Critical couplings of the finite-range well r²(1 − r³)² in four dimensions, from Birman–Schwinger traces

In the continuum in four dimensions, H = −∇² − g v(r) (ħ = 1, mass ½), with v(r) = r²(1 − r³)² for r < 1 and v = 0 beyond. Bound states with ℓ = 0 appear at couplings g₁ < g₂ < …. Bound the first two from the sums Tₙ = Σⱼ gⱼ⁻ⁿ, then repeat for ℓ = 1 and for ℓ = 2.

Bounds are rounded outwards (lower ones down, upper ones up). Percentages come from the printed numbers.

At zero energy the radial function is f, with f″ + 3f′/r = −g v f and f(0) = 1. It joins 1/r² at r = 1 when the Jost function D(g) = f(1) + f′(1)/2 vanishes. In f = Σ(−g)ⁿfₙ, with f₀ = 1, the step from v fₙ to fₙ₊₁ turns r^p into r^(p+2)/((p + 2)(p + 4)). With D = Σ(−g)ⁿdₙ, so that dₙ₊₁ = ∫₀¹ r v fₙ dr/2:

v f₀ = r² − 2r⁵ + r⁸
f₁ = r⁴/24 − 2r⁷/63 + r¹⁰/120
d₁ = 1/8 − 1/7 + 1/20 = 9/280 ≈ 0.03214286
v f₁ = r⁶/24 − 29r⁹/252 + 143r¹²/1260 − 61r¹⁵/1260 + r¹⁸/120
f₂ = r⁸/1920 − 29r¹¹/36036 + 143r¹⁴/282240 − 61r¹⁷/406980 + r²⁰/52800
d₂ = 1/384 − 29/5544 + 143/35280 − 61/42840 + 1/4800 = 6187/29321600 ≈ 0.0002110049
d₃ ≈ 5.816552×10⁻⁷, d₄ ≈ 8.783128×10⁻¹⁰, d₅ ≈ 8.359351×10⁻¹³

Decimals are shown rounded, and later steps use unrounded values. D is the determinant Π(1 − g/gⱼ) of a positive kernel, so T₁ = d₁, T₂ = d₁T₁ − 2d₂, and so on by Newton's identities:

T₂ = 81/78400 − 6187/14660800 = 4/6545 ≈ 0.0006111536
T₃ = 9/458150 − 55683/8210048000 + 573250597/328516860672000 ≈ 0.00001460689
T₄ ≈ 4.6950711×10⁻⁷ − 1.2895637×10⁻⁷ + 1.869606×10⁻⁸ − 3.51325×10⁻⁹ ≈ 3.557336×10⁻⁷
T₅ ≈ 8.683597×10⁻⁹

Positivity means Tₙ^(−1/n) < g₁ < Tₙ₋₁/Tₙ. By Bonferroni's inequalities, the first zero of D cut off at order n is a lower bound for odd n and an upper one for even n. A validated node count gives 40.951075 < g₁ < 40.951076, and brackets give each printed bound's relative error, from the middle of that interval.

n | Tₙ^(−1/n) | Tₙ₋₁/Tₙ | zero at order n
1 | 31.1 (24%) | none | 31.1 (24%)
2 | 40.45 (1.2%) | 52.6 (28%) | 43.6 (6.5%)
3 | 40.908 (0.11%) | 41.85 (2.2%) | 40.81 (0.34%)
4 | 40.9466 (0.011%) | 41.07 (0.29%) | 40.9565 (0.013%)
5 | 40.95058 (0.0012%) | 40.967 (0.039%) | 40.95093 (0.00036%)

Four traces also define a 2×2 Ritz problem, (T₁ − gT₂)(T₃ − gT₄) = (T₂ − gT₃)², or g² − 619.5845g + 23722.95 = 0. Its roots G₁ ≈ 41.002 and G₂ ≈ 578.58 give g₁ ≤ 41.002, 2.3 times closer than T₃/T₄, and g₂ ≤ 579. Taking G₂⁻⁴ ≈ 8.92×10⁻¹² out of T₄ raises that trace's bound from 40.94668 to g₁ ≥ 40.94694, which removes 5.9% of its error. Taking G₁⁻² ≈ 0.00059483 out of T₂ gives g₂ ≥ 247, which is 14% below the node count's g₂ ≈ 286.23.

For ℓ = 1, the divisor is (p + 2)(p + 6) and D = f(1) + f′(1)/4:
v f₀ = r² − 2r⁵ + r⁸
f₁ = r⁴/32 − 2r⁷/77 + r¹⁰/140
d₁ = 1/16 − 1/14 + 1/40 = 9/560 ≈ 0.01607143
v f₁ = r⁶/32 − 109r⁹/1232 + 159r¹²/1760 − 31r¹⁵/770 + r¹⁸/140
f₂ = r⁸/3072 − 109r¹¹/203280 + 53r¹⁴/147840 − 31r¹⁷/274890 + r²⁰/67200
d₂ = 1/1024 − 109/54208 + 159/98560 − 31/52360 + 1/11200 = 28107/368614400 ≈ 0.00007625041
d₃ ≈ 1.705292×10⁻⁷, d₄ ≈ 2.209469×10⁻¹⁰
T₂ = 81/313600 − 28107/184307200 = 27297/258030080 ≈ 0.0001057900
T₃ = 245673/144496844800 − 252963/206424064000 + 19959157/39014148096000 = 10289/10431590400 ≈ 9.863309×10⁻⁷
T₄ ≈ 1.5851747×10⁻⁸ − 8.066530×10⁻⁹ + 2.740648×10⁻⁹ − 8.83788×10⁻¹⁰ ≈ 9.642077×10⁻⁹
Then g² − 1072.721g + 98761.69 = 0, so 100.918 ≤ g₁ ≤ 101.72 and, from T₂, 331 ≤ g₂ ≤ 972.

For ℓ = 2, the divisor is (p + 2)(p + 8) and D = f(1) + f′(1)/6:
v f₀ = r² − 2r⁵ + r⁸
f₁ = r⁴/40 − 2r⁷/91 + r¹⁰/160
d₁ = 1/24 − 1/21 + 1/60 = 3/280 ≈ 0.01071429
v f₁ = r⁶/40 − 131r⁹/1820 + 219r¹²/2912 − 251r¹⁵/7280 + r¹⁸/160
f₂ = r⁸/4480 − 131r¹¹/340340 + 219r¹⁴/815360 − 251r¹⁷/2846480 + r²⁰/83200
d₂ = 1/1920 − 131/120120 + 73/81536 − 251/742560 + 1/19200 = 30213/762361600 ≈ 0.00003963080
d₃ ≈ 7.425966×10⁻⁸, d₄ ≈ 8.396777×10⁻¹¹
T₂ = 9/78400 − 30213/381180800 = 387/10890880 ≈ 0.00003553432
T₃ = 1161/3049446400 − 90639/213461248000 + 4921909/22093239168000 = 419/2342246400 ≈ 1.788881×10⁻⁷
T₄ ≈ 1.9166582×10⁻⁹ − 1.4082535×10⁻⁹ + 7.956392×10⁻¹⁰ − 3.358711×10⁻¹⁰ ≈ 9.681728×10⁻¹⁰
Then g² − 1671.911g + 272214.4 = 0, so 179.28 ≤ g₁ ≤ 182.9 and, from T₂, 422 ≤ g₂ ≤ 1490.

In these two cases node counts give g₁ ≈ 101.013 and 179.81, and g₂ ≈ 409.29 and 550.28, so g₂/g₁ goes from 6.99 to 4.05 and 3.06. Bargmann's 1/T₁ now falls short of g₁ by 38% and 48%, and T₂^(−1/2) by 3.8% and 6.7%. Since 182.9 < 247, the first ℓ = 2 level binds before the second ℓ = 0 level.